The Hartree–Fock weight in fulminate, from energy moments

Fulminate, CNO⁻, is linear, in the order C–N–O along z. It has C–N = 1.19 Å and N–O = 1.25 Å. Ĥ is the Coulomb Hamiltonian of 10 electrons (12 more are frozen) in 8 orbitals: 1π⁴ 7σ² 2π⁴ of Hartree–Fock (RHF) in aug-cc-pVDZ, and the span of their 3 most occupied MP2 natural virtuals. Its rounded integrals define a finite-basis problem, not the continuum one. Energies are in mEh, with totals counted from E(RHF) = −167.115 Eh. The Fock levels are 1π −391 (48% on N), 7σ −250 (94% on C), 2π −146 (51% on O), 3π 546 (55% on C) and 8σ 873. Percentages are uncertified weights of orbitals on atoms and, below, of vectors in excitations i → a of the RHF determinant (only the largest are listed).

ψ is the lowest of 326 ¹A₁ states (in C₂v), with energy E₀. Bound w = |⟨Φ|ψ⟩|², for the RHF determinant Φ, from its Lanczos coefficients a_k (diagonal) and b_k, which encode its energy moments, and a sharp floor under the second level. Bounds are rounded outwards. Widths are taken from the printed bounds; other table entries, intermediate steps and diagnostics use unrounded values.

As exceptions, (V/D)², the share of the variance and the share of the slack come from the printed numbers.

The second ¹A₁ level (94% 2π → 3π), rounded down, is β = 255. A verified Cholesky factorization of Ĥ − β plus a rank-one term proves that only ψ lies below it (this step needs the whole matrix, and is not timed below). So w is Φ's whole weight below 255. These are the heaviest excitations in ψ, each with the norm V and mean energy D of its part of ĤΦ, and the first-order weight (V/D)² (all uncertified):
excitation | coupling V | energy D | (V/D)² | weight in ψ
2π² → 3π² | 233 | 1234 | 0.036 | 0.032
1π² → 3π² | 181 | 1580 | 0.013 | 0.011
1π 2π → 3π² | 109 | 1524 | 0.0051 | 0.0064
7σ 2π → 3π 8σ | 148 | 1512 | 0.0096 | 0.0051
7σ² → 8σ² | 112 | 1525 | 0.0054 | 0.0038

Their V² make up 92% of the variance, b₁² = 379.96². With a₁ = 0, Cantelli's inequality gives w ≥ 255²/(255² + 379.96²) ≈ 0.310. Next, a₂ = 1608.28, so the Ritz values are 804.14 ∓ √(804.14² + 379.96²) = −85.25 and 1693.53. As E₀ is below the first, averaging (Ĥ − 1693.53)² in Φ gives w ≤ (379.96² + 1693.53²)/1778.78² ≈ 0.953 (Gauss). For the other side, the pivots of the Lanczos matrix minus β start from d₁ = −255, with d₂ = 1608.28 − 255 + 379.96²/255 = 1919.4. Closing the chain with a* = β + b₂²/d₂ = 255 + 662.42²/1919.4 = 483.6 makes β an eigenvalue, with the levels −138.6, 255 and 1975.5 (Gauss–Radau) and the lowest eigenvector (1, −0.3648, 0.3883). No spectrum with these moments has less weight below β (Chebyshev–Markov–Stieltjes), so w ≥ 1/(1 + 0.3648² + 0.3883²) ≈ 0.778.

Repeating this for 10 steps (0.5 ms to find a_k and b_k), the lowest levels also enclose E₀ (Lehmann, Ritz). The last column uses the uncertified w = 0.93217:
k | a_k | b_k | d_k | a* | E₀ ≥ | E₀ ≤ | w ≥ | w ≤ | width/(1 − w)
1 | 0 | 380 | −255 | −311 | −566.2 | 0 | 0.310 | 1 | 10
2 | 1608 | 662 | 1919 | 484 | −138.6 | −85.2 | 0.778 | 0.953 | 2.6
3 | 2630 | 1117 | 2147 | 836 | −103.2 | −93.6 | 0.898 | 0.940 | 0.62
4 | 3158 | 1816 | 2322 | 1675 | −98.4 | −95.2 | 0.919 | 0.936 | 0.25
5 | 3922 | 1707 | 2247 | 1552 | −97.0 | −95.8 | 0.9273 | 0.9339 | 0.097
6 | 4114 | 1764 | 2562 | 1469 | −96.43 | −96.07 | 0.9305 | 0.9330 | 0.037
7 | 3361 | 1798 | 1891 | 1964 | −96.31 | −96.15 | 0.9314 | 0.9326 | 0.018
8 | 3968 | 1842 | 2004 | 1949 | −96.259 | −96.199 | 0.93178 | 0.93232 | 0.0080
9 | 4804 | 1963 | 2855 | 1605 | −96.234 | −96.212 | 0.93200 | 0.93223 | 0.0034
10 | 4767 | 1855 | 3162 | 1343 | −96.2219 | −96.2157 | 0.932124 | 0.932192 | 0.0010

At k = 3, 81% of the slack is in the lower bound, whose spectrum puts 0.052 at 255. The true second level has no weight, and the heaviest excited levels have 0.014 at 982 (53% 2π² → 3π²), 0.011 at 1605 (29% 1π 7σ 2π → 3π² 8σ) and 0.0093 at 1657 (28% 1π 7σ 2π → 3π² 8σ), uncertified. Lowering β to 79 or −26 would leave w ≥ 0.812 or 0.487. Knowing E₀ = −96.22 would give Eckart's w ≥ 255/351.22 ≈ 0.726, and Gordon's w ≤ 1/(1 + (96.22/379.96)²) ≈ 0.940, and then [0.911, 0.935] at k = 2, [0.9280, 0.9330] at k = 3 and [0.9306, 0.9325] at k = 4.

Varying C–N, with new orbitals each time:
C–N | b₁ | a₂ | b₂ | β | w ≥ (Cantelli) | w at k = 2 | w later | heaviest excitation
1.00 Å | 357 | 1761 | 604 | 409 | 0.567 | [0.893, 0.964] | [0.9508, 0.9555] at k = 4 | 1.6% 2π² → 3π²
1.19 Å | 380 | 1608 | 662 | 255 | 0.310 | [0.778, 0.953] | [0.9305, 0.9330] at k = 6 | 3.2% 2π² → 3π²
1.40 Å | 410 | 1465 | 715 | 122 | 0.081 | [0.540, 0.937] | [0.8907, 0.8957] at k = 7 | 6.0% 2π² → 3π²
1.60 Å | 438 | 1355 | 746 | 24 | 0.002 | [0.272, 0.920] | [0.8438, 0.8486] at k = 9 | 9.4% 2π² → 3π²
1.90 Å | 445 | 1217 | 769 | −66 | none | [0.055, 0.904] | [0.7678, 0.7720] at k = 12 | 16% 2π² → 3π²

So w falls at each step from 1.00 Å to 1.90 Å.